⁵²Mn in the d3/2–f7/2 shell model with a Gaussian force, spin 0

⁵²Mn is modelled as nine protons and eleven neutrons outside an inert ³²S core, in the finite basis of the orbits 0d3/2 and 0f7/2 at ε = 0 and 2.9 MeV. They interact only through the force v exp(−r₁₂²/(0.6 b)²), for oscillator orbitals of length b, with v = −72, −48, −12 and 30 MeV in triplet-even, singlet-even, triplet-odd and singlet-odd states. Bound E, the lowest of the 10 levels with spin I = 0 and either parity.

Bounds are rounded outwards (lower ones down, upper ones up). Gaps come from the printed numbers, and each set of other percentages is rounded to sum to 100%.

Diagonal elements of the interaction V, in MeV:
d3/2–d3/2, J = 0…3: −1.19, −0.95, −0.30, −1.35
d3/2–f7/2, J = 2…5: −2.17, −0.87, −0.53, −1.29 (T = 0) and −0.15, −0.25, −0.05, −0.74 (T = 1)
f7/2–f7/2, J = 0…7: −1.48, −0.89, −0.48, −0.54, −0.25, −0.61, −0.17, −1.36
Between J = 0 pairs in d3/2, f7/2, V ≈ [−1.19, −1.04; −1.04, −1.48].

Average over all determinants of protons (d3/2)⁴ (f7/2)⁵, neutrons (d3/2)⁴ (f7/2)⁷. Pair counts times means of the unrounded V, isospin 0 then 1, are 10·(−1.2276) + 18·(−0.4466) for d3/2–d3/2, 24·(−1.1210) + 72·(−0.3466) for d3/2–f7/2 and 19.6875·(−0.9313) + 46.3125·(−0.2963) for f7/2–f7/2. With Σε = 34.8, this centroid, taken without regard to spin, is −69.43.

H is the sum over 190 pairs of V + (ε₁ + ε₂)/19, whose lowest eigenvalues, with their (J, T), are at least −2.223 (0⁺, 1), −2.017 (2⁻, 0), −1.818 (1⁺, 0), −1.467 (3⁺, 0), −1.136 (5⁻, 0), −1.055 (7⁺, 0), −0.721 (3⁻, 0) and −0.586 (5⁻, 1). So E ≥ 190·(−2.223) ≥ −422.37. By Yang's bound one pair state holds at most 20·6/(2·24) = 5/2 pairs, so filling the multiplets gives E ≥ (15/2)·(−2.223) + (25/2)·(−2.017) + (15/2)·(−1.818) + (35/2)·(−1.467) + (55/2)·(−1.136) + (75/2)·(−1.055) + (35/2)·(−0.721) + (125/2)·(−0.586) ≥ −201.24.

Minimizing ⟨H⟩ over two-body density matrices that obey necessary conditions gives a lower bound. Coupled to good angular momentum, the matrix has 24 entries, with ⟨I²⟩ = 0 and ⟨T²⟩ ≥ 2. D, Q and G require ⟨O†O⟩ ≥ 0 for O = aa, a†a† and a†a, and T1 and T2 require ⟨O†O + OO†⟩ ≥ 0 for a†a†a† and a†a†a, in blocks labelled by the rank, parity and isospin of O. Where a row's optimum clearly violates a block not yet imposed, one is named. The last row gives up isospin averaging, to fix exactly Z = 9 valence protons.
conditions | blocks, largest size | E ≥ | gap | violated eigenvalue | time
D | 16, 2 | −320.68 | 10484% | G(1⁺, 0): −23 | 20 ms
DQ | 32, 2 | −75.99 | 246% | G(7⁺, 0): −0.20 | 20 ms
DG | 40, 2 | −74.52 | 185% | Q(5⁺, 0): −0.19 | 40 ms
DQG | 56, 2 | −73.04 | 123% | T2(9/2⁻, 1/2): −0.038 | 50 ms
+T1 | 89, 7 | −73.04 | 123% | T2(9/2⁻, 1/2): −0.038 | 90 ms
+T2 | 128, 20 | −72.60 | 104% | – | 0.3 s
+sharp Z | 142, 40 | −71.41 | 54% | – | 1 s
From above, diagonalization in the better parity sector (138 states, 0.5 s) gives −70.11. So −71.41 ≤ E ≤ −70.11 MeV, with the lower bound from the +sharp Z row, whose own certificate isn't printed. Gaps to that upper bound are shares of 2.39 MeV, the depth of V's lowest eigenvalue.

In the trial state, the DQG certificate's squares make up its gap of 2.93 MeV (T² 96%, Q 2%, G 2%). Of its 24 G blocks, these matter most. Listed, from unrounded values, are the lowest eigenvalue at the DQ optimum, the MeV lost if the block is dropped, its squares' value in the trial state, and the main transitions in its leading square (where that is well determined).
block | eigenvalue | loss | value | transitions
(7⁺, 0) | −0.20 | 0.34 | <0.001 | 100% f7/2→f7/2
(5⁺, 0) | −0.20 | 0.23 | <0.001 | 100% f7/2→f7/2
(3⁺, 0) | −0.16 | 0.14 | <0.001 | 85% f7/2→f7/2, 15% d3/2→d3/2
(5⁻, 0) | −0.09 | 0.098 | 0.04 | 94% f7/2→d3/2, 6% d3/2→f7/2
(1⁺, 0) | −0.06 | 0.075 | <0.001 | –

The orbits' occupations (uncertified), and the number of pairs in the fullest J = 0 isotriplet:
optimum | d3/2 | f7/2 | pairs
DQ | 7.78 | 12.22 | 5.54
DQG | 7.91 | 12.09 | 3.61
+T1 | 7.91 | 12.09 | 3.61
+T2 | 7.94 | 12.06 | 3.38
diagonalization | 7.96 | 12.04 | 3.16

The lowest level of each of these spins, with the same H, has these two lower bounds and upper bound:
I | DQG | +T2, proton number fixed exactly | E ≤
0 | −73.04 | −71.41 | −70.11
1 | −73.04 | −71.72 | −70.55
2 | −73.03 | −71.83 | −70.90
3 | −73.01 | −71.86 | −70.57
4 | −72.98 | −71.86 | −70.95
5 | −72.93 | −71.81 | −70.56
6 | −72.87 | −71.69 | −71.13
These figures can't order I = 0, 1, 2, 3, 4 or 5 against I = 6.